A parabolic quantum dot with Rashba coupling in a magnetic field

An electron in the continuum plane has H = ½π² + 18r² + 1.5(σ_xπ_y − σ_yπ_x) + σ_z, with π = p + 1.75(−y, x) for a field B = 3.5, Pauli matrices σ and ħ = m = e = 1. Enclose E, the lowest level with J = L_z + σ_z/2 = 3/2.

Bounds, including intermediate ones, are rounded outwards (lower ones down, upper ones up). Relative gaps and percentages come from the printed numbers.

The Fock–Darwin frequencies are Ω = √(36 + 3.0625) = 6.25 and Ω ± B/2 = 8 and 4.5. With n₊ and n₋ circular quanta, L_z = n₊ − n₋ and the energy is 6.25 + 8n₊ + 4.5n₋ + σ_z. The coupling raises n₊ while turning ↑ to ↓, with the squared element (1.5·8)²(n₊ + 1)/6.25 = 23.04(n₊ + 1), and raises n₋ while turning ↓ to ↑, with 7.29(n₋ + 1). The sector is a chain with energies aᵢ and bonds bᵢ from i to i + 1:
i | n₊, n₋, spin | aᵢ | bᵢ²
0 | 1, 0, ↑ | 15.25 | 46.08
1 | 2, 0, ↓ | 21.25 | 7.29
2 | 2, 1, ↑ | 27.75 | 69.12
3 | 3, 1, ↓ | 33.75 | 14.58
4 | 3, 2, ↑ | 40.25 | 92.16
5 | 4, 2, ↓ | 46.25 | 21.87
6 | 4, 3, ↑ | 52.75 | 115.2
7 | 5, 3, ↓ | 58.75 | 29.16

Read as a gauge field, the coupling costs 2.25, and the diamagnetic inequality gives H ≥ 6 − 2.25 − 1 = 2.75. Completing a square on each mode instead leaves 6.25 + 1 − 2.88 for ↑ and 6.25 − 1 − 1.62 for ↓, so H ≥ 3.63.

Cutting the chain gives upper bounds. For lower bounds, Cauchy–Schwarz trades each bond b of the tail for shifts −w and −b²/w of its two sites. If the tail then stays above ε, there are at most as many levels below ε as negative pivots dᵢ = aᵢ − ε − bᵢ²/dᵢ₊₁.

Keep 3 sites, with w alternating between 3.1 and 0.59 from b₂ on. Site 3 becomes 33.75 − 0.59 − 69.12/3.1 ≥ 10.863, and site 4 becomes 40.25 − 3.1 − 14.58/0.59 ≥ 12.438. Every two sites these rise by 5.1 and 0.14. At ε = 10.669:
  d₂ = 17.081 − 3.1 ≈ 13.981
  d₁ = 10.581 − 7.29/13.981 ≈ 10.05958
  d₀ = 4.581 − 46.08/10.05958 ≈ 0.00029
With no negative pivots, E ≥ 10.669. The plain cut at ε = 10.699 has
  d₂ = 17.051
  d₁ = 10.551 − 7.29/17.051 ≈ 10.12346
  d₀ = 4.551 − 46.08/10.12346 ≈ −0.00080
With one negative pivot, E ≤ 10.699.

Keep 6 sites, with w alternating between 0.59 and 2.5 from b₅ on. Site 6 becomes 52.75 − 2.5 − 21.87/0.59 ≥ 13.1822033, and site 7 becomes 58.75 − 0.59 − 115.2/2.5 ≥ 12.0800000. Every two sites these rise by 0.14 and 3.3. At ε = 10.6695815:
  d₅ = 35.5804185 − 0.59 ≈ 34.9904185
  d₄ = 29.5804185 − 92.16/34.9904185 ≈ 26.9465546
  d₃ = 23.0804185 − 14.58/26.9465546 ≈ 22.53934747
  d₂ = 17.0804185 − 69.12/22.53934747 ≈ 14.013781363
  d₁ = 10.5804185 − 7.29/14.013781363 ≈ 10.060216293
  d₀ = 4.5804185 − 46.08/10.060216293 ≈ 0.000000082
With no negative pivots, E ≥ 10.6695815. The plain cut at ε = 10.6695830 has
  d₅ = 35.580417
  d₄ = 29.580417 − 92.16/35.58042 ≈ 26.990228
  d₃ = 23.080417 − 14.58/26.990228 ≈ 22.5402215
  d₂ = 17.080417 − 69.12/22.5402215 ≈ 14.0138988
  d₁ = 10.580417 − 7.29/14.0138988 ≈ 10.06021915
  d₀ = 4.580417 − 46.08/10.06021915 ≈ −0.00000012
With one negative pivot, E ≤ 10.6695830.

In exact arithmetic, with gaps relative to the oscillator energy 6.25:
sites | first w | lower | upper | relative gap | seconds
1 | 4.6 | 10.6 | 15.3 | 0.75 | 0.03
2 | 0.59 | 10.64 | 10.83 | 0.030 | 0.04
3 | 3.1 | 10.669 | 10.699 | 0.0048 | 0.04
4 | 0.59 | 10.66950 | 10.67041 | 1.5e-4 | 0.04
5 | 2.7 | 10.669579 | 10.669657 | 1.2e-5 | 0.04
6 | 0.59 | 10.6695815 | 10.6695830 | 2.4e-7 | 0.04
8 | 0.59 | 10.66958164590 | 10.66958164689 | 1.6e-10 | 0.04

The eigenstate's weights on sites 0 to 5 are about 0.67817, 0.30877, 0.01146, 0.00156, 3.1e-5 and 2.4e-6 (uncertified). They give ⟨σ_z⟩ ≈ 0.379. Second-order perturbation theory from site 0 gives 15.25 − 46.08/6 ≈ 7.570, which is below the best lower bound by 50% of 6.25.

The lowest level at six values of J:
J | without the coupling | lower | upper
3/2 | 15.25 | 10.66958 | 10.66959
1/2 | 7.25 | 4.45350 | 4.45351
−1/2 | 5.25 | 4.02375 | 4.02376
−3/2 | 9.75 | 7.63791 | 7.63792
−5/2 | 14.25 | 11.40493 | 11.40494
−7/2 | 18.75 | 15.26465 | 15.26466
Of these, J = −1/2 is the lowest. Any other J has n₊ ≥ 2 or n₋ ≥ 4, so its quanta carry at least 16. Completing squares with a share 0.4 of that energy absorbs the coupling, and leaves at least 6.25 + 0.6·16 + min(1 − 2.88/0.4, −1 − 1.62/0.4) ≥ 9.650, so J = −1/2 is the ground state.